Onsager's bound for 45 ions in a round harmonic trap

45 classical point ions move in three dimensions: 25 of kind A (charge q = 1, stiffness s = 1) and 20 of kind B (charge q = 2, stiffness s = 3). A pair at distance r has the energy qq′/r, and the trap gives each particle qsρ²/2, where ρ is its distance from the centre. A charge 10 of the same sign is fixed at the centre. Enclose the lowest energy E₀.

Bounds are rounded outwards (lower ones down, upper ones up). Percentage gaps come from the printed bounds.

Onsager's idea is to smear each charge over a ball of radius a. By Newton's theorem that can only lower the repulsions, and it adds the self-energy 3q²/(5a). The result is a charged fluid, whose energy is convex in its density, so it can't lie below the fluid's equilibrium.

The fluid. A layer that encloses the charge y balances at ρ³ = y/s, and adds (3/2)(sy²)^(1/3) per unit charge, whose integral is 0.9(sy⁵)^(1/3). Stiffer kinds lie inside, with empty gaps between them.
kind | y | ρ | energy
B | 10 to 50 | 1.494 to 2.554 | 820.596
A | 50 to 75 | 3.684 to 4.217 | 589.708
The total is 1410.304.

Smearing also raises a particle's trap energy by (3/10)qsa². The two costs are least at a³ = q/s, when the ball has the fluid's density, and then total 0.9q²/a. The table uses the unrounded a.
kind | a | cost each | cost in all
A | 1 | 0.9 | 22.500
B | 0.8736 | 4.12097 | 82.419
Subtracting 104.919 gives E₀ ≥ 1305.38.

The best of 300 numerical descents gives 1305.38 ≤ E₀ ≤ 1314.57. Its particles lie at these ρ:
kind | fluid | crystal | 2a | median distance to the nearest particle of any kind
A | 3.68–4.22 | 25 at 3.89–3.91 | 2.00 | 2.23
B | 1.49–2.55 | 20 at 2.03–2.04 | 1.75 | 1.60

Overlapping balls account for 0.1% of the gap (uncertified, from unrounded values): 42 BB pairs within 1.75, the closest at 1.58. The rest is the smeared crystal's energy above the fluid's. Relative to the correlation energy, 95.73, by which the crystal undercuts the 1410.304 of the fluid, the gap is 9.6%. Other shapes, each at its best size, do no better:
smearing | lower bound | gap
hollow spheres | 1300.1 | 15%
Gaussian clouds | 1301.8 | 13%
balls of one radius, 0.898 | 1305.06 | 9.9%

By the virial theorem the trap holds a third of E₀, so in any ground state its energy is between 435.12 and 438.19.